Ising model on the Shastry–Sutherland lattice, with J₁, J₂, J₃, J₄ and h

The infinite Shastry–Sutherland lattice has sites (1,−2), (−2,−1), (2,1), (−1,2), repeated with periods (6,0) and (0,6), with metric R² = x² + y². Each site has a spin σ = ±1, and H = Σ J σᵢσⱼ − Σ h σᵢ, counting each pair once, with couplings labelled by symmetry class.

class | R² | example | pairs per site
1 | 8 | (4,−1) to (2,1) | 1/2
2 | 10 | (2,1) to (−1,2) | 2
3 | 20 | (−2,−1) to (2,1) | 1
4 | 32 | (1,−2) to (5,2) | 1/2

Bound the ground-state energy per site, E₀, for (J₁, J₂, J₃, J₄, h) = (−6, 3, −1, 5, 15), (−3, 1, 1, 1, 5), (−20, 9, 10, 12, 12), (−8, −1, 4, −2, 2) and (10, 2, 2, −3, 8).

With spatial averages M = ⟨σ⟩ and C = ⟨σᵢσⱼ⟩, the energy per site is E = (1/2)J₁C₁ + 2J₂C₂ + J₃C₃ + (1/2)J₄C₄ − hM. An inequality that holds in every state of a small cluster can be averaged over all the cluster's symmetry images. That makes it a linear constraint on these moments in any configuration, periodic or not. Below, a, b, c, … are the values on a cluster's sites, in order, and brackets give the classes of their pairs. Each step adds a constraint that the last optimum violates, and minimizes E again. The steps were picked from a wider search, with the final certificate known.

For (−6, 3, −1, 5, 15), E = −15M − 3C₁ + 6C₂ − C₃ + (5/2)C₄. Term by term, E ≥ −55/2 at the moments (M, C₁, C₂, C₃, C₄) = (1, 1, −1, 1, −1).
On the pair a (2,1), b (−1,2) [in class 2], L₁ = ⟨(1−a)(1−b)⟩ = 1 − 2M + C₂ ≥ 0. It was −2 at the last optimum; now linear programming gives E ≥ −31/2 at (1, 1, 1, 1, −1).
On (1,−2), (5,2) [in class 4], L₂ = ⟨(1−a)(1−b)⟩ = 1 − 2M + C₄ ≥ 0. It was −2; now E ≥ −25/2 at (0, 1, −1, 1, −1).
On the triangle a (1,−2), b (2,1), c (5,2) [ab, bc in class 2; ac in 4], ⟨(a+b+c)²⟩ = 3 + 4C₂ + 2C₄ ≥ 1, as the sum is odd, so L₃ = 1 + 2C₂ + C₄ ≥ 0. It was −2; now E ≥ −71/6 at (1/3, 1, −1/3, 1, −1/3).
On a (−1,2), b (1,4), c (5,2), d (1,−2) [ab in 1; bc, da in 3; cd in 4], one of a = b, b = c, c ≠ d, d = a must fail. Their failure rates obey (1 − C₁)/2 + 2(1 − C₃)/2 + (1 + C₄)/2 ≥ 1, or L₄ = 2 − C₁ − 2C₃ + C₄ ≥ 0. It was −4/3; now E ≥ −67/6 at (1/3, 1, −1/3, 1/3, −1/3).
The certificate is E + 67/6 = (17/3)L₁ + (11/6)L₂ + (1/6)L₃ + (1/2)L₄ + (5/2)(1 − C₁), in which no term is negative. From above, a search of periodic cells suggests σ = −1 only where y ≡ 1, 8 mod 9 (12-site cell). Per cell 0 of 6, 16 of 24, 4 of 12 and 4 of 6 pairs are antiparallel, which matches the optimum, so E₀ = −67/6.
Relative to the ordering energy (a uniformly random configuration’s energy minus this one’s), 67/6, the gap went 146%, 39%, 12%, 6.0%, 0, and dropping one constraint reopens it to 101% (L₁), 30% (L₂), 3.0% (L₃) or 6.0% (L₄). For general couplings the multipliers are (2J₂ − J₃ − J₄ + h)/3 on L₁, (2J₃ + 2J₄ + h − 4J₂)/6 on L₂, (4J₂ + J₃ + J₄ − h)/6 on L₃, −J₃/2 on L₄ and (J₃ − J₁)/2 on (1 − C₁). Varying h alone, the proof holds for 4 ≤ h ≤ 16. Below 4 the structure is beaten by σ = −1 only where x ≡ 0 mod 2 (4-site cell), with moments (0, 1, −1, 1, 1). Above 16 it is beaten by σ = +1 everywhere, with moments (1, 1, 1, 1, 1).

For (−3, 1, 1, 1, 5), E = −5M − (3/2)C₁ + 2C₂ + C₃ + (1/2)C₄. With L₁ to L₄, E ≥ −5 at (1, 1, 1, −1, 1).
On (−2,−1), (2,1) [in class 3], L₅ = ⟨(1−a)(1−b)⟩ = 1 − 2M + C₃ ≥ 0. It was −2; now E ≥ −13/3 at (1/3, 1, −1/3, −1/3, −1/3).
On the square a (1,−2), b (−2,−1), c (2,1), d (−1,2) [ab, ac, bd, cd in 2; ad, bc in 3], ⟨(a+b+c+d−1)²⟩ = 5 − 8M + 8C₂ + 4C₃ ≥ 1, so L₆ = 1 − 2M + 2C₂ + C₃ ≥ 0. It was −2/3; now E ≥ −4 at (1/2, 1, 0, 0, 0).
On a (1,−2), b (−2,−1), c (2,1), d (−1,2), e (5,2), f (1,4), g (−2,5), add these lines, whose means follow the arrows:
  −2(e + g) − 4(a + b + c + d) → −20M
  −2df → −2C₁
  2(ab + ac + bd + cd) + ce + dg → 10C₂
  2(ad + bc + ef) → 6C₃
  2ae + cg → 3C₄
  bg − de → 0, in a further class 6, with R² = 36
  be − eg → 0, in a further class 7, with R² = 58
Over 2⁷ states the least sum is −11, so L₇ = 11 − 20M − 2C₁ + 10C₂ + 6C₃ + 3C₄ ≥ 0. It was −1; now E ≥ −35/9 at (5/9, 1, 1/9, 1/9, 1/9).
The certificate is E + 35/9 = (8/9)L₁ + (1/6)L₂ + (1/3)L₅ + (1/9)L₇ + (23/18)(1 − C₁). Take σ = −1 only at (−7,−4), (−5,−2), (4,−1), (2,1), (10,5), (8,7), (−1,8), (1,10), with periods (18,0), (0,18) (36-site cell). Per cell 0 of 18, 32 of 72, 16 of 36 and 8 of 18 pairs are antiparallel, which matches the optimum, so E₀ = −35/9.
Relative to the ordering energy, 35/9, the gap went 29%, 11%, 2.9%, 0, and dropping one constraint reopens it to 18% (L₁), 2.9% (L₂), 11% (L₅) or 2.9% (L₇). The simpler choice of σ = −1 only where x − y ≡ 1, 5, 15 mod 24 (16-site cell) has moments (1/2, 1, 0, 0, 1/2), so the certificate's nonzero terms are L₂ = 1/2 and L₇ = 1/2, and it lies (1/6)·(1/2) + (1/9)·(1/2) = 5/36 above the lower bound.

For (−20, 9, 10, 12, 12), E = −12M − 10C₁ + 18C₂ + 10C₃ + 6C₄. With L₁ to L₇, E ≥ −26 at (0, 1, 0, −1, −1).
On the sites of L₄, one of a = b, b ≠ c, c ≠ d, d ≠ a must fail. Their failure rates obey (1 − C₁)/2 + 2(1 + C₃)/2 + (1 + C₄)/2 ≥ 1, or L₈ = 2 − C₁ + 2C₃ + C₄ ≥ 0. It was −2; now E ≥ −108/5 at (1/5, 1, −1/5, −1/5, −3/5).
On a (1,−2), b (2,1), c (−1,2), d (5,2), e (1,4), add:
  −(c + e) − 2(a + b + d) → −8M
  −2ce → −2C₁
  2(ab + bd) + bc + be → 6C₂
  2(ac + de) → 4C₃
  2ad → 2C₄
Over 2⁵ states the least sum is −6, so L₉ = 3 − 4M − C₁ + 3C₂ + 2C₃ + C₄ ≥ 0. It was −2/5; now E ≥ −64/3 at (0, 1, −1/3, −1/3, −1/3).
On the sites of L₇, add:
  −2df → −2C₁
  2(ab + ac + bd + cd) + ce + dg → 10C₂
  2(ad + bc + ef) → 6C₃
  2ae + cg → 3C₄
  bg − de → 0, in class 6
  be − eg → 0, in class 7
Over 2⁷ states the least sum is −7, so L₁₀ = 7 − 2C₁ + 10C₂ + 6C₃ + 3C₄ ≥ 0. It was −4/3; now E ≥ −184/9 at (1/9, 1, −1/3, −1/9, −1/3).
The certificate is E + 184/9 = (10/9)L₃ + (2/9)L₆ + (26/9)L₉ + (2/3)L₁₀ + (52/9)(1 − C₁). Take σ = −1 only at (10,−7), (8,−5), (−7,−4), (−1,−4), (−5,−2), (1,−2), (4,−1), (2,1), (−7,2), (−5,4), (4,5), (10,5), (2,7), (8,7), (−1,8), (1,10), with periods (18,0), (0,18) (36-site cell). Per cell 0 of 18, 48 of 72, 20 of 36 and 12 of 18 pairs are antiparallel, which matches the optimum, so E₀ = −184/9.
Relative to the ordering energy, 184/9, the gap went 27%, 5.7%, 4.3%, 0, and dropping one constraint reopens it to 2.7% (L₃), 0.62% (L₆), 5.7% (L₉) or 4.3% (L₁₀). As C₄ = −1/3 + (1/3)L₃ − (4/3)L₆ + (2/3)L₉ − (2/3)(1 − C₁), any configuration within ε of E₀ has −1/3 − 6ε ≤ C₄ ≤ −1/3 + (3/10)ε.

For (−8, −1, 4, −2, 2), E = −2M − 4C₁ − 2C₂ + 4C₃ − C₄. With L₁ to L₁₀, E ≥ −11 at (0, 1, 1, −1, 1).
On (1,−2), (2,1), (−1,2) [ab, bc in 2; ac in 3], (a−b+c)² ≥ 1 gives L₁₁ = 1 − 2C₂ + C₃ ≥ 0. It was −2; now E ≥ −9 at (0, 1, 0, −1, 1).
The certificate is E + 9 = L₅ + L₁₁ + 4(1 − C₁) + 2(1 + C₃) + (1 − C₄). Take σ = −1 only where x + y ≡ 1 mod 4 (8-site cell). Per cell 0 of 4, 8 of 16, 8 of 8 and 0 of 4 pairs are antiparallel, which matches the optimum, so E₀ = −9.
Relative to the ordering energy, 9, the gap went 22%, 0, and dropping one constraint reopens it to 22% (L₁₁). Dropping just L₅ costs nothing. For general couplings the multipliers are h/2 on L₅, −J₂ on L₁₁, −J₁/2 on (1 − C₁), (2J₂ + 2J₃ − h)/2 on (1 + C₃) and −J₄/2 on (1 − C₄). Varying h alone, the proof holds for 0 ≤ h ≤ 6. Above 6 the structure is beaten by σ = +1 everywhere, with moments (1, 1, 1, 1, 1).

For (10, 2, 2, −3, 8), E = −8M + 5C₁ + 4C₂ + 2C₃ − (3/2)C₄. With L₁ to L₁₁, E ≥ −21/2 at (1/2, −1, 0, 0, 1).
On (4,−1), (2,1) [in class 1], L₁₂ = ⟨(1−a)(1−b)⟩ = 1 − 2M + C₁ ≥ 0. It was −1; now E ≥ −17/2 at (0, −1, −1, 1, 1).
On (2,1), (−1,2), (1,4) [bc in 1; ab, ac in 2], (a+b+c)² ≥ 1 gives L₁₃ = 1 + C₁ + 2C₂ ≥ 0. It was −2, but (0, −1, 0, −1, 1) still reaches −17/2.
On a (1,−2), b (5,2), c (1,4), d (−1,2) [cd in 1; bc, da in 3; ab in 4], one of a = b, b ≠ c, c ≠ d, d ≠ a must fail. Their failure rates obey (1 − C₄)/2 + 2(1 + C₃)/2 + (1 + C₁)/2 ≥ 1, or L₁₄ = 2 + C₁ + 2C₃ − C₄ ≥ 0. It was −2; now E ≥ −73/10 at (1/5, −3/5, −1/5, −1/5, 1).
On the sites of L₉, add:
  −(a + d) − 2(b + c + e) → −8M
  2ce → 2C₁
  2(bc + be) + ab + bd → 6C₂
  2(ac + de) → 4C₃
  −2ad → −2C₄
Over 2⁵ states the least sum is −6, so L₁₅ = 3 − 4M + C₁ + 3C₂ + 2C₃ − C₄ ≥ 0. It was −2/5; now E ≥ −99/14 at (1/7, −5/7, −1/7, −1/7, 1).
On a (1,−2), b (−2,−1), c (−4,1), d (2,1), e (−1,2), f (5,2), g (1,4), k (−2,5), l (4,5), m (2,7), add:
  −(a + f) − 2(b + c + d + e + g + l + m) → −16M
  5(bc + lm) + 2eg → 12C₁
  2(ab + be + ce + de + dg + fl + gl + gm) + ad + df → 18C₂
  2(ae + bd + ck + dl + fg + km) → 12C₃
  −2af − 4dk → −6C₄
  2(ac + fm) − (bg + cg + el + em) → 0, in a further class 5, with R² = 34
Over 2¹⁰ states the least sum is −20, so L₁₆ = 10 − 8M + 6C₁ + 9C₂ + 6C₃ − 3C₄ ≥ 0. It was −4/7; now E ≥ −69/10 at (1/5, −3/5, −1/5, 0, 1).
The certificate is E + 69/10 = (13/5)L₁₂ + (1/2)L₁₃ + (1/10)L₁₅ + (3/10)L₁₆ + (1/2)(1 − C₄). Take σ = −1 only at (1,−8), (7,−8), (−2,−7), (−7,−4), (5,−4), (1,−2), (10,−1), (−4,1), (2,1), (−7,2), (5,2), (13,4), (−2,5), (2,7), (8,7), (−2,11), with periods (18,−6), (6,18) (40-site cell). Per cell 16 of 20, 48 of 80, 20 of 40 and 0 of 20 pairs are antiparallel, which matches the optimum, so E₀ = −69/10.
Relative to the ordering energy, 69/10, the gap went 52%, 23%, 23%, 5.8%, 2.5%, 0, and dropping one constraint reopens it to 43% (L₁₂), 10% (L₁₃), 0.31% (L₁₅) or 2.5% (L₁₆). For general couplings the multipliers are (2J₁ − 4J₂ − 5J₃ + 3h)/10 on L₁₂, (4J₂ − 3J₃)/4 on L₁₃, (12J₂ + 6h − 6J₁ − 5J₃)/20 on L₁₅, (2J₁ − 4J₂ + 5J₃ − 2h)/20 on L₁₆ and (−J₃ − J₄)/2 on (1 − C₄). Varying J₄ alone, the proof holds for J₄ ≤ −2.

The searches whose results were kept took 0.9 s.